Charge transfer with four strictly correlated electrons on 11 sites of a face-centred cubic lattice

A finite lattice model has four electrons, at most two per site. With coordinates in units of 1/√2, the sites are A (1,0,0), B (2,0,1), C (1,1,1), D (1,0,2), E (0,1,2), F (2,1,2), G (1,2,2), H (2,3,2), J (0,0,3), K (1,1,3), L (0,2,3). The Coulomb pair energy 100/r is rounded to w = 100, 71, 58, 50, 45, 41, 38 at squared distances r² = 1, 2, 3, 4, 5, 6, 7. A pair on one site has w = 150. For 0 ≤ x ≤ 0.7 the mean occupations are ρ = A 0.7 − x, B 0.45, C 0.5, D 0.45, E x, F 0.6, G 0.15, H 0.25, J 0.05 + x, K 0.15, L 0.7 − x. A plan is a mixture of configurations (lists of occupied sites) with these means, and V(x) is the least mean repulsion of any plan.

The pair energies are
    A   B   C   D   E   F   G   H   J   K   L
A 150 100 100  71  58  58  50  38  45  45  38
B     150 100 100  58 100  58  45  50  58  41
C         150 100 100 100 100  58  58  71  58
D             150 100 100  71  45 100 100  58
E                 150  71 100  50 100 100 100
F                     150 100  71  58 100  58
G                         150 100  58 100 100
H                             150  38  58  58
J                                 150 100  71
K                                     150 100
L                                         150

Lower bounds. For a potential u on the sites, let c be the least of repulsion minus summed u over the 880 configurations. Averaging over a plan gives V(x) ≥ c + Σ u_i ρ_i(x), a line of slope u_E + u_J − u_A − u_L. Each u below is optimal at the stated x, and a configuration that attains c is in brackets.
1. At x = 0, u = (55, 100, 118, 89, 63, 98, 77, 1, 0, 42, 12) has c = 450 − 321 = 129 (ABDG) and Σuρ = 267.85 − 4x, so V ≥ 396.85 − 4x.
2. At x = 0.7, u = (21, 68, 118, 153, 134, 107, 88, 0, 85, 118, 46) has c = 458 − 415 = 43 (ADEF) and Σuρ = 304.7 + 152x, so V ≥ 347.7 + 152x.
3. Lines 1 and 2 cross at x ≈ 0.32, where u = (28, 77, 118, 112, 97, 109, 75, 0, 42, 83, 22) has c = 458 − 346 = 112 (ADEF) and Σuρ = 270.25 + 89x, so V ≥ 382.25 + 89x.
4. Lines 1 and 3 cross at x ≈ 0.16, where u = (44, 89, 135, 106, 97, 115, 75, 0, 35, 76, 28) has c = 419 − 329 = 90 (ACFJ) and Σuρ = 299.05 + 60x, so V ≥ 389.05 + 60x.
5. Lines 2 and 3 cross at x ≈ 0.55, where u = (21, 68, 118, 131, 112, 107, 88, 0, 63, 96, 28) has c = 458 − 371 = 87 (ADEF) and Σuρ = 277.8 + 126x, so V ≥ 364.8 + 126x.
6. Lines 1 and 4 cross at x ≈ 0.12, where u = (54, 99, 117, 88, 80, 97, 75, 0, 18, 59, 29) has c = 445 − 330 = 115 (ABEF) and Σuρ = 279.95 + 15x, so V ≥ 394.95 + 15x.
7. Lines 3 and 4 cross at x ≈ 0.23, where u = (36, 85, 127, 112, 97, 117, 75, 0, 41, 82, 22) has c = 458 − 362 = 96 (ADEF) and Σuρ = 288.55 + 80x, so V ≥ 384.55 + 80x.
8. Lines 3 and 5 cross at x ≈ 0.47, where u = (26, 75, 116, 117, 95, 109, 75, 0, 47, 88, 20) has c = 458 − 347 = 111 (ADEF) and Σuρ = 268.8 + 96x, so V ≥ 379.8 + 96x.
9. Lines 2 and 5 cross at x ≈ 0.66, where u = (21, 68, 118, 149, 130, 107, 88, 0, 81, 114, 46) has c = 458 − 407 = 51 (ADEF) and Σuρ = 302.1 + 144x, so V ≥ 353.1 + 144x.
10. Lines 4 and 6 cross at x ≈ 0.13, where u = (54, 99, 134, 105, 97, 114, 75, 0, 35, 76, 29) has c = 445 − 364 = 81 (ABEF) and Σuρ = 309.7 + 49x, so V ≥ 390.7 + 49x.
11. Lines 4 and 7 cross at x ≈ 0.23, where u = (41, 90, 132, 107, 97, 117, 75, 0, 36, 77, 27) has c = 383 − 292 = 91 (ADFL) and Σuρ = 297.05 + 65x, so V ≥ 388.05 + 65x.
12. Lines 3 and 7 cross at x ≈ 0.26, where u = (28, 77, 119, 112, 97, 109, 75, 0, 41, 82, 22) has c = 458 − 346 = 112 (ADEF) and Σuρ = 270.55 + 88x, so V ≥ 382.55 + 88x.

Upper bounds. At both ends, and wherever the highest line changes, a plan attains it:
x = 0: 0.35 ADFL + 0.2 ACFL + 0.15 BCHK + 0.1 ABDG + 0.1 BCHL + 0.05 ABGJ + 0.05 BCFL costs 0.35·383 + 0.2·412 + 0.15·390 + 0.1·450 + 0.1·360 + 0.05·361 + 0.05·457 = 396.85.
Lines 1 and 6, x = 1.9/19 = 0.1: 0.45 ADFL + 0.15 BCGJ + 0.15 BCHK + 0.1 ACFL + 0.05 ABEF + 0.05 BCEH + 0.05 BCHL costs 0.45·383 + 0.15·424 + 0.15·390 + 0.1·412 + 0.05·445 + 0.05·411 + 0.05·360 = 396.45.
Lines 6 and 10, x = 4.25/34 = 0.125: 0.45 ADFL + 0.15 BCGJ + 0.15 BCHK + 0.075 ACFL + 0.075 BCEH + 0.025 ABEF + 0.025 AEFH + 0.025 BCFL + 0.025 BCJL costs 0.45·383 + 0.15·424 + 0.15·390 + 0.075·412 + 0.075·411 + 0.025·445 + 0.025·346 + 0.025·457 + 0.025·378 = 396.825.
Lines 10 and 4, x = 1.65/11 = 0.15: 0.45 ADFL + 0.15 BCGJ + 0.1 BCHK + 0.05 ACFL + 0.05 AEFH + 0.05 BCEH + 0.05 BCEK + 0.05 BCFL + 0.05 BCHJ costs 0.45·383 + 0.15·424 + 0.1·390 + 0.05·412 + 0.05·346 + 0.05·411 + 0.05·487 + 0.05·457 + 0.05·349 = 398.05.
Lines 4 and 11, x = 1/5 = 0.2: 0.4 ADFL + 0.15 BCGJ + 0.1 AEFH + 0.1 BCEK + 0.1 BCHJ + 0.05 BCFL + 0.05 BCHK + 0.05 CDFL costs 0.4·383 + 0.15·424 + 0.1·346 + 0.1·487 + 0.1·349 + 0.05·457 + 0.05·390 + 0.05·474 = 401.05.
Lines 11 and 7, x = 3.5/15 = 7/30: 23/60 ADFL + 0.15 BCGJ + 7/60 BCEK + 0.1 BCHJ + 1/12 AEFH + 1/15 CDFL + 1/30 BCHK + 1/30 BEFH + 1/60 BCFJ + 1/60 CFJL costs (23/60)·383 + 0.15·424 + (7/60)·487 + 0.1·349 + (1/12)·346 + (1/15)·474 + (1/30)·390 + (1/30)·395 + (1/60)·466 + (1/60)·403 = 24193/60.
Lines 7 and 12, x = 2/8 = 0.25: 0.35 ADFL + 0.15 BCGJ + 0.1 BCEK + 0.1 BCHJ + 0.05 ADEF + 0.05 AEFH + 0.05 BCHK + 0.05 BEFH + 0.05 CDFL + 0.05 CFJL costs 0.35·383 + 0.15·424 + 0.1·487 + 0.1·349 + 0.05·458 + 0.05·346 + 0.05·390 + 0.05·395 + 0.05·474 + 0.05·403 = 404.55.
Lines 12 and 3, x = 0.3: 0.25 ADFL + 0.15 ADEF + 0.15 BCGJ + 0.15 CFJL + 0.1 BCHK + 0.05 BCEK + 0.05 BCHJ + 0.05 BDEH + 0.05 BEFH costs 0.25·383 + 0.15·458 + 0.15·424 + 0.15·403 + 0.1·390 + 0.05·487 + 0.05·349 + 0.05·398 + 0.05·395 = 408.95.
Lines 3 and 8, x = 2.45/7 = 0.35: 0.2 ADEF + 0.2 CFJL + 0.15 ADFL + 0.15 BCGJ + 0.15 BCHK + 0.1 BDEH + 0.05 BEFJ costs 0.2·458 + 0.2·403 + 0.15·383 + 0.15·424 + 0.15·390 + 0.1·398 + 0.05·437 = 413.4.
Lines 8 and 5, x = 15/30 = 0.5: 0.2 ADEF + 0.2 BEFJ + 0.2 CFJL + 0.15 BCGJ + 0.15 CDHK + 0.1 BDEH costs 0.2·458 + 0.2·437 + 0.2·403 + 0.15·424 + 0.15·432 + 0.1·398 = 427.8.
Lines 5 and 9, x = 11.7/18 = 0.65: 0.35 BEFJ + 0.15 CDGJ + 0.15 CDHK + 0.15 CEFJ + 0.1 BDEH + 0.05 ADEF + 0.05 CFJL costs 0.35·437 + 0.15·487 + 0.15·432 + 0.15·487 + 0.1·398 + 0.05·458 + 0.05·403 = 446.7.
Lines 9 and 2, x = 5.4/8 = 0.675: 0.375 BEFJ + 0.175 CEFJ + 0.15 CDGJ + 0.15 CDHK + 0.075 BDEH + 0.025 ADEF + 0.025 CDJL + 0.025 DEFH costs 0.375·437 + 0.175·487 + 0.15·487 + 0.15·432 + 0.075·398 + 0.025·458 + 0.025·445 + 0.025·437 = 450.3.
x = 0.7: 0.35 BEFJ + 0.2 CEFJ + 0.15 CDGJ + 0.1 CDHK + 0.05 BDEH + 0.05 BDEK + 0.05 CDHJ + 0.05 DEFH costs 0.35·437 + 0.2·487 + 0.15·487 + 0.1·432 + 0.05·398 + 0.05·516 + 0.05·399 + 0.05·437 = 454.1.
Mixing neighbouring plans attains it in between, so V is exact throughout. Its greatest sag below its end-to-end chord is 12.75, and relative to that the largest gap was 115% with 2 lines, 22% with 3 or 4, 6.7% with 5 to 7, 1.6% with 8 or 9, 0.98% with 10 and 0.35% with 11.

At a kink two potentials are optimal, so their difference stops a combination of counts n from fluctuating:
x | slope | in every optimal plan
0.1 | −4 → 15 | 19n(J) + 18n(EKL) − n(G) = 18, and also n(EJKL) = 1
0.125 | 15 → 49 | n(ABGHL) = 2
0.15 | 49 → 60 | n(CDF) − n(L) − 10n(AB) = −9, and also n(AB) = 1
0.2 | 60 → 65 | n(F) − n(EGH) − 2n(L) − 4n(AC) = −5, and also n(AC) = 1
7/30 | 65 → 80 | 2n(DJK) + n(EFGH) = 3
0.25 | 80 → 88 | n(ABCF) = 2
0.3 | 88 → 89 | n(JK) − n(C) = 0
0.35 | 89 → 96 | 7n(DJK) + 2n(FGH) = 9
0.5 | 96 → 126 | 9n(E) + 8n(J) + 6n(D) + 5n(G) − 6n(C) − 8n(H) − 10n(F) − 13n(A) − 15n(B) = −8, and also n(CE) = 1
0.65 | 126 → 144 | n(DEJKL) = 2
0.675 | 144 → 152 | n(DEJK) = 2
For any bias b between 15 and 49, V(x) − bx is least at x = 0.125.